The 3dδ level of NC¹²⁺ at R = 0.5 bohr

An electron in ℝ³ has H = −½Δ − 7/r_A − 6/r_B in atomic units, with A and B fixed 0.5 apart. In ξ = (r_A+r_B)/0.5 and η = (r_B−r_A)/0.5, 3dδ has axial angular momentum m = 2, no node in ξ and no node in η. We enclose the 3dδ eigenvalue E.

Bounds are rounded outwards (lower ones down, upper ones up). Gaps and percentages come from the printed numbers, unless stated otherwise.

At R = 0 the level is the 3d state of charge 13, at −169/18. At large R, 3dδ becomes A's n = 3 parabolic state with n₁ = 0, n₂ = 0, at −49/18. The united-atom series −169/18 + (676/135)R² estimates −8.14, without proof.

With E = −8p², 2r_Ar_B(H−E) splits into
X = −∂(ξ²−1)∂ + 4/(ξ²−1) + p²(ξ²−1) − 6.5ξ on ξ > 1 and Y = −∂(1−η²)∂ + 4/(1−η²) + p²(1−η²) − 0.5η on |η| < 1.
Let α be X's lowest eigenvalue, and β Y's lowest. Both grow with p, and they cancel at the p of 3dδ. So any p and λ with α ≥ λ ≥ −β prove E ≥ −8p², and the reverse inequalities prove the reverse.

For a lower bound take p = 1.035 and λ = −6.9, and put ν = 6.5/2p = 650/207 and x = 2.07(ξ−1). Expand in Laguerre functions, f = x e^(−x/2) Σ cₖLₖ⁽²⁾(x), whose squared norms go as the binomials C(k+2,2). X is the diagonal 4.14(k+3/2) − ν(ν−1) − 6.5, plus D†D with D = x d/dx + x/2 − 443/207, minus 4.14/(x+4.14). D†D is a sum of squares that link neighbouring k. The last term is −1 plus more squares, since f²x/(x+4.14) is the minimum of (f−d)² + xd²/4.14 over a second series d with coefficients dₖ. Dropping the squares that reach k ≥ 2 can only lower X + 6.9. It leaves a diagonal tail ≥ 7.16 and this form, exact in the proof and rounded here:
−1.110c₀² + 9.090c₁² + (1.140c₀ + 3c₁)² + (c₀ − d₀)² + 3(c₁ − d₁)² + 0.7246(d₀ − d₁)².
Gaussian elimination, here and below on the exact form, gives the pivots 1.72 (d₀), 0.610 (c₀), 3.13 (d₁), 1.78 (c₁). Each negative one counts an eigenvalue under λ, and with no negative pivot, α ≥ −6.9.

On series Σ (2l+1)uₗPₗ⁽²⁾(η) of associated Legendre functions, Y − 6.9 has the form Σ C(l+2,4)[(2l+1)(l²+l−7.4)uₗ² + 0.5(l+3)(uₗ−uₗ₊₁)² + 1.071225(l+3)(l+4)(uₗ−uₗ₊₂)²/(2l+3)]. Dropping the squares that reach l ≥ 6 leaves a tail ≥ 34.6 and this symmetric 4×4 band matrix:
l | diagonal | to l+1 | to l+2 | pivot
2 | 0.09096 | −2.5 | −4.591 | 0.0910
3 | 203.5 | −15 | −25.00 | 135
4 | 1773 | −52.5 | – | 1394
5 | 8778 | – | – | 8769
With no negative pivot, β ≥ 6.9 and E ≥ −8(1.035)² ≥ −8.570.

For an upper bound keep every square, but set the coefficients with k ≥ 2 or l ≥ 6 to zero, which can only raise α and β. At p = 1.03, λ = −6.92 and ν = 325/103, X + 6.92 gives
−1.201c₀² + 8.758c₁² + (1.155c₀ + 3c₁)² + 3(0.1553c₁)² + (c₀ − d₀)² + 3(c₁ − d₁)² + 0.7282(d₀ − d₁)² + 2.913d₁²,
which is about −0.41 at (d₀, c₀, d₁, c₁) = (3, 6, 0, −1), so α < −6.92. Y − 6.92 gives Σ C(l+2,4)[(2l+1)(l²+l−7.42)uₗ² + 0.5(l+3)(uₗ−uₗ₊₁)² + 1.0609(l+3)(l+4)(uₗ−uₗ₊₂)²/(2l+3)], which is about −0.053 at (u₂, u₃, u₄, u₅) = (1, 0, 0, 0). So β < 6.92 and E < −8.487.

Keeping N Laguerre and L Legendre terms, and tuning p, gives these bounds on E. The spreads are the distances between the two bounds on α, and on β, at the true p.
N | L | α spread | β spread | lower | upper | gap/(−E) | time
0 | 0 | – | – | −10.9 | none | – | 6 ms
2 | 2 | 0.003 | 0.9 | −9.40 | −8.51 | 10% | 8 ms
2 | 4 | 0.003 | 0.0001 | −8.5218 | −8.5196 | 0.026% | 7 ms
3 | 4 | 6×10⁻⁵ | 0.0001 | −8.52042 | −8.52028 | 0.0016% | 10 ms
4 | 6 | 4×10⁻⁶ | 4×10⁻⁹ | −8.5202999 | −8.5202969 | 3.5×10⁻⁵% | 7 ms
5 | 6 | 4×10⁻⁷ | 4×10⁻⁹ | −8.52029815 | −8.52029784 | 3.6×10⁻⁶% | 7 ms
The first row, with no squares, solves 6p + 3.25/p − 10.5625/p² = 2. With long cuts but one whole group of squares omitted, the bound is −9.40 without p²(1−η²) (10% too low), −9.10 without D†D (6.8% too low), −8.94 without 0.5(1−η) (4.9% too low) and −8.91 without the differences of the dₖ (4.6% too low). The estimate −8.14 was 4.5% too high.

Uncertified, the eigenfunctions of X and Y for 3dδ have ⟨ξ⟩ = 2.981, ⟨ξ²⟩ = 9.993, ⟨η⟩ = 0.025 and ⟨η²⟩ = 0.148. So ⟨1/r_A⟩ = 4(2.981 + 0.025)/(9.993 − 0.148) = 1.22, ⟨1/r_B⟩ = 4(2.981 − 0.025)/(9.993 − 0.148) = 1.20. Their unrounded values give ⟨−½Δ⟩ = 7.23 and, by the virial theorem, dE/dR = 2.6.

Changing the number of ξ nodes from 0, cuts that reach a gap of 0.01% before rounding give:
level | ξ, η nodes | p | N | L | E
3dδ | 0, 0 | 1.0 | 3 | 4 | [−8.5205, −8.5202]
4dδ | 1, 0 | 0.78 | 4 | 3 | [−4.9168, −4.9165]
5dδ | 2, 0 | 0.63 | 8 | 3 | [−3.1935, −3.1933]
6dδ | 3, 0 | 0.53 | 15 | 3 | [−2.2392, −2.2391]
7dδ | 4, 0 | 0.46 | 24 | 3 | [−1.6564, −1.6563]
Written as −169/(2(n−δ)²), their midpoints have the quantum defects δ ≈ −0.149, −0.146, −0.144, −0.143 and −0.143.